A Lovász matrix for seven Pauli strings on five qubits

Each site has a spin ½ with Pauli matrices X, Y, Z, and a string is a product of these. Enclose the lowest eigenvalue E₀ of
  (a) H = −2X₁ + Z₃ + 2Z₁X₂ + 3X₁Z₃ − 2X₂X₅ + 3Y₂X₅ − 2Y₁Y₂Z₄
  (b) H = −X₁ − Z₃ − Z₁X₂ − X₁Z₃ − X₂X₅ + Y₂X₅ + Y₁Y₂Z₄

Bounds are rounded outwards (lower ones down, upper ones up). Percentages come from the rounded numbers as printed.

(a) These terms anticommute:
  X₁ with Z₁X₂, Y₁Y₂Z₄
  Z₁X₂ with X₁Z₃, Y₂X₅
  X₁Z₃ with Y₁Y₂Z₄
  X₂X₅ with Y₂X₅, Y₁Y₂Z₄
On any set of mutually anticommuting strings P, Σ⟨P⟩² ≤ 1, because the operator Σ⟨P⟩P has the mean Σ⟨P⟩² and squares to that same number. These inequalities can be added with weights. The weighted sets
  5 × {X₁, Z₁X₂}
  2 × {Z₃}
  1 × {Z₁X₂, X₁Z₃}
  7 × {X₁Z₃, Y₁Y₂Z₄}
  1 × {Z₁X₂, Y₂X₅}
  7 × {X₂X₅, Y₂X₅}
add up to 5⟨X₁⟩² + 2⟨Z₃⟩² + 7⟨Z₁X₂⟩² + 8⟨X₁Z₃⟩² + 7⟨X₂X₅⟩² + 8⟨Y₂X₅⟩² + 7⟨Y₁Y₂Z₄⟩² ≤ 23. By Cauchy–Schwarz, with each squared coupling divided by its coefficient in that sum,
  ⟨H⟩² ≤ 23·(4/5 + 1/2 + 4/7 + 9/8 + 4/7 + 9/8 + 4/7) = 16951/140,
so E₀ ≥ −11.0036.

The strings Z₁X₂, X₁Z₃, Y₁Y₂Z₄, X₂X₅, Y₂X₅ form an odd cycle in which only neighbours anticommute, so such sets need not be optimal. Write H = Σ hₖPₖ, in the order of H's terms. For a real symmetric N ⪰ 0, the operator Σ NₖₗPₖPₗ is a sum of squares, and the entries of anticommuting pairs drop out of it. With Nₖₗ = −3hₖhₗ for commuting pairs, take N =
  [43, 6, −4, 18, −12, 18, 8]
  [6, 30, −6, −9, 6, −9, 6]
  [−4, −6, 19, 6, 12, 2, 12]
  [18, −9, 6, 56, 18, −27, −11]
  [−12, 6, 12, 18, 26, −28, 0]
  [18, −9, 2, −27, −28, 50, 18]
  [8, 6, 12, −11, 0, 18, 20]
It is positive semidefinite, since
  xᵀNx = (2/13)(−6x₁ + 3x₂ + 6x₃ + 9x₄ + 13x₅ − 14x₆)² + (1/20)(8x₁ + 6x₂ + 12x₃ − 11x₄ + 18x₆ + 20x₇)² + (1/26455)(−212x₁ − 804x₂ + 407x₃ + 279x₄ + 268x₆)² + (3/525844)(−20x₁ + 646x₂ − 373x₄ + 56x₆)² + (1/381140)(20x₁ − 273x₄ + 590x₆)² + (1/113339)(1921x₁ + 1942x₄)² + (10823/38420)x₄².
All cross terms cancel in 3H² + Σ NₖₗPₖPₗ = 3·35 + 244. So H² ≤ 349/3 and E₀ ≥ −10.7858.

For an upper bound, take these blocks side by side (unnormalized, with Z = 1 on ↑):
  7|↑↑↑⟩ + (−2 − i)|↑↑↓⟩ + (−3 + i)|↑↓↑⟩ + (4 − 5i)|↑↓↓⟩ + 7|↓↑↑⟩ − |↓↑↓⟩ + (1 + i)|↓↓↑⟩ + (3 − 5i)|↓↓↓⟩ on sites 1, 2 and 5, with ⟨X₁⟩ = 172/191, ⟨Y₁Y₂⟩ = −62/191, ⟨Z₁X₂⟩ = −56/191, ⟨X₂X₅⟩ = 106/191, ⟨Y₂X₅⟩ = −152/191
  |↓⟩ on site 3, with ⟨Z₃⟩ = −1
  |↓⟩ on site 4, with ⟨Z₄⟩ = −1
A term's mean is the product of its parts' means in the blocks. This gives ⟨H⟩ = −2·(172/191) − 1 + 2·(−56/191) + 3·(172/191)·(−1) − 2·(106/191) + 3·(−152/191) − 2·(−62/191)·(−1) = −1955/191 ≤ −10.2356.

Hence −10.7858 ≤ E₀ ≤ −10.2356, a gap of 5.4% of the trial energy's depth below the spectrum's mean (at 0). Numerically (uncertified) E₀ ≈ −10.2546, so the lower bound has 97% of the slack.

(b) The weighted sets
  3 × {X₁, Z₁X₂}
  2 × {Z₃}
  3 × {X₁Z₃, Y₁Y₂Z₄}
  3 × {X₂X₅, Y₂X₅}
add up to 3⟨X₁⟩² + 2⟨Z₃⟩² + 3⟨Z₁X₂⟩² + 3⟨X₁Z₃⟩² + 3⟨X₂X₅⟩² + 3⟨Y₂X₅⟩² + 3⟨Y₁Y₂Z₄⟩² ≤ 11. By Cauchy–Schwarz,
  ⟨H⟩² ≤ 11·(1/3 + 1/2 + 1/3 + 1/3 + 1/3 + 1/3 + 1/3) = 55/2,
so E₀ ≥ −√110/2 ≥ −5.2441.

With Nₖₗ = −3hₖhₗ for commuting pairs, take N =
  [10, −3, 2, −3, −3, 3, −2]
  [−3, 12, −3, −3, −3, 3, 3]
  [2, −3, 6, 2, −3, −1, 3]
  [−3, −3, 2, 10, −3, 3, −2]
  [−3, −3, −3, −3, 7, −5, −1]
  [3, 3, −1, 3, −5, 7, −3]
  [−2, 3, 3, −2, −1, −3, 6]
It is positive semidefinite, since
  xᵀNx = (3/4)(−x₁ + 4x₂ − x₃ − x₄ − x₅ + x₆ + x₇)² + (1/84)(5x₁ + 21x₃ + 5x₄ − 15x₅ − x₆ + 15x₇)² + (1/126)(−15x₁ − 15x₄ + 17x₅ − 25x₆ + 18x₇)² + (1/414)(−15x₁ − 15x₄ + 23x₅ − 19x₆)² + (1/483)(5x₁ + 5x₄ + 14x₆)² + (1/322)(46x₁ − 45x₄)² + (13/46)x₄².
All cross terms cancel in 3H² + Σ NₖₗPₖPₗ = 3·7 + 58. So H² ≤ 79/3 and E₀ ≥ −5.1317.

For an upper bound, take these blocks side by side:
  (6 − i)|↑↑⟩ + (−1 + 4i)|↑↓⟩ + 7|↓↑⟩ + (−6 + 4i)|↓↓⟩ on sites 1 and 2, with ⟨X₁⟩ = 128/155, ⟨X₂⟩ = −104/155, ⟨Y₂⟩ = 102/155, ⟨Y₁Y₂⟩ = 66/155, ⟨Z₁X₂⟩ = 64/155
  |↑⟩ on site 3, with ⟨Z₃⟩ = 1
  |↓⟩ on site 4, with ⟨Z₄⟩ = −1
  |↑⟩ − |↓⟩ on site 5, with ⟨X₅⟩ = −1
This gives ⟨H⟩ = −128/155 − 1 − 64/155 − 128/155 − (−104/155)·(−1) + (102/155)·(−1) + (66/155)·(−1) = −747/155 ≤ −4.8193.

Hence −5.1317 ≤ E₀ ≤ −4.8193, a gap of 6.5% of the trial energy's depth below the spectrum's mean (at 0). Numerically E₀ ≈ −4.8253, so the lower bound has 98% of the slack.